The second light-hole miniband of a GaAs/AlGaAs superlattice with ten layers in 54.5 nm

At zero in-plane momentum, a light hole's envelope u(z) has H = −(d/dz) p (d/dz) + V, with p = (38.1/m) meV nm² for a relative mass m. These model layers repeat without end:

layer | material | d (nm) | V (meV) | m
1 | Al0.3Ga0.7As | 1.5 | 150 | 0.12
2 | GaAs | 8 | 0 | 0.09
3 | Al0.2Ga0.8As | 1 | 100 | 0.11
4 | GaAs | 7 | 0 | 0.09
5 | Al0.3Ga0.7As | 3 | 150 | 0.12
6 | GaAs | 10 | 0 | 0.09
7 | Al0.3Ga0.7As | 3 | 150 | 0.12
8 | GaAs | 8 | 0 | 0.09
9 | Al0.3Ga0.7As | 3 | 150 | 0.12
10 | GaAs | 10 | 0 | 0.09

Enclose miniband 2 for all Bloch vectors, in meV.

All bounds are rounded outwards (lower ones down, upper ones up). Widths, gaps and percentages come from the printed bounds.

A free (Neumann) cut lets u jump, so it can only lower the levels. A hard (Dirichlet) one forces u = 0, and can only raise them. Neither leaves any dependence on the Bloch vector. Cutting all ten interfaces leaves boxes with levels V + p(jπ/d)², from j = 0 if free and j = 1 if hard. Here p ≈ 317.5, 423.3, 346.36, 423.3, 317.5, 423.3, 317.5, 423.3, 317.5, 423.3 and pπ²/d² ≈ 1393, 65.3, 3418, 85.3, 348, 41.8, 348, 65.3, 348, 41.8. Rounded outwards, the free levels start 0, 0, 0 and the hard ones 42, 42, 66.

Cutting through the middles of layers 1, 3, 5, 7 and 9 leaves five wells.

between layers | lowest free levels ≥ | lowest hard levels ≤
1 and 3 | 13.29, 79.51 | 46.21
3 and 5 | 18.58 | 50.66
5 and 7 | 18.49 | 24.77, 99.66
7 and 9 | 24.58 | 34.64
9 and 1 | 15.85, 68.35 | 27.13, 109.06

Sorted, these put miniband 2 in [15.85, 27.13] and miniband 3 above 18.49, which doesn't separate them.

Each level is certified by a count. A layer's solution with end values u and w gives ⟨H − E⟩ = a(u² + w²) − 2buw, where q = √(|E − V|/p), a = pq cot qd and b = pq/sin qd (hyperbolic if E < V). Adding these forms gives an exact Schur complement, a cyclic matrix in which neighbouring interfaces couple by −b (the last by +b if u is antiperiodic). So the levels below E number Σ ⌊qd/π⌋, over layers with E > V, plus that matrix's negative pivots (Wittrick–Williams).

By Floquet theory the bottom of miniband 2 is the second antiperiodic level. At E = 20.38, with p and q unrounded in the later columns:

layer | E − V | q | qd | a | b
1 | −129.62 | 0.6389 | 0.958 | 272.826 | 182.427
2 | 20.38 | 0.2194 | 1.755 | −17.334 | 94.488
3 | −79.62 | 0.4795 | 0.479 | 372.506 | 333.441
4 | 20.38 | 0.2194 | 1.536 | 3.244 | 92.941
5 | −129.62 | 0.6389 | 1.917 | 211.835 | 60.991
6 | 20.38 | 0.2194 | 2.194 | −66.779 | 114.398
7 | −129.62 | 0.6389 | 1.917 | 211.835 | 60.991
8 | 20.38 | 0.2194 | 1.755 | −17.334 | 94.488
9 | −129.62 | 0.6389 | 1.917 | 211.835 | 60.991
10 | 20.38 | 0.2194 | 2.194 | −66.779 | 114.398

From the interface before layer 1, the diagonal is 206.047, 255.492, 355.172, 375.750, 215.079, 145.056, 145.056, 194.501, 194.501, 145.056 and the corner entry 114.398. These rounded entries have pivots 206, 94.0, 260, −51.6, 382, 135, 48.4, 118, 119, 0.29, of the same signs as the exact ones, so the count is 0 + 1 = 1 and the bottom is above 20.38.

The top of miniband 2 is the second periodic level. At E = 20.86:

layer | E − V | q | qd | a | b
1 | −129.14 | 0.6378 | 0.957 | 272.612 | 182.525
2 | 20.86 | 0.2220 | 1.776 | −19.544 | 95.983
3 | −79.14 | 0.4780 | 0.478 | 372.350 | 333.517
4 | 20.86 | 0.2220 | 1.554 | 1.591 | 93.985
5 | −129.14 | 0.6378 | 1.913 | 211.508 | 61.104
6 | 20.86 | 0.2220 | 2.220 | −71.292 | 117.954
7 | −129.14 | 0.6378 | 1.913 | 211.508 | 61.104
8 | 20.86 | 0.2220 | 1.776 | −19.544 | 95.983
9 | −129.14 | 0.6378 | 1.913 | 211.508 | 61.104
10 | 20.86 | 0.2220 | 2.220 | −71.292 | 117.954

From the interface before layer 1, the diagonal is 201.320, 253.068, 352.806, 373.941, 213.099, 140.216, 140.216, 191.964, 191.964, 140.216 and the corner entry −117.954. These rounded entries have pivots 201, 87.6, 248, −75.3, 330, 129, 32.3, 76.3, 71.3, −3.0, of the same signs as the exact ones, so the count is 0 + 2 = 2 and the top is below 20.86.

Bisecting on the same count gives the levels for each choice of cut:

cut at | bottom ≥ | top ≤ | excess over the last row's width | time
every interface | 0 | 42 | 8798% | –
every barrier | 15.85 | 27.13 | 2290% | 0.3 s
middle of layer 1 only | 16.80 | 21.83 | 966% | 89 ms on average
middle of layer 2 only | 17.05 | 20.90 | 716% | –
middle of layer 3 only | 19.04 | 20.90 | 294% | –
middle of layer 4 only | 20.379 | 21.020 | 36% | –
middle of layer 5 only | 19.55 | 22.19 | 459% | –
middle of layer 6 only | 20.37 | 22.27 | 303% | –
middle of layer 7 only | 19.66 | 21.73 | 339% | –
middle of layer 8 only | 20.312 | 20.954 | 36% | –
middle of layer 9 only | 20.339 | 20.881 | 15% | –
middle of layer 10 only | 20.220 | 21.178 | 103% | –
no cut | 20.381 | 20.853 | – | 87 ms

The free cut in layer 1 loses about 3.6 at the bottom. Adding γu² just after it and subtracting γu² just before it changes nothing in the uncut crystal, but makes the bound 19.671 at γ = −100, 20.381 at γ = −200 and 20.153 at γ = −400 meV nm. These γ are chosen from the uncut crystal's edge state, as about half, once and twice its p(du/dz)/u ≈ −200 there.

With no cut, the bottom is also at most 20.382 and the top at least 20.852, so the width lies in [0.470, 0.472]. Miniband 1 ends in [16.084, 16.085], so the gap below lies in [4.296, 4.298]. Miniband 3 starts in [22.408, 22.409], so the gap above lies in [1.555, 1.557].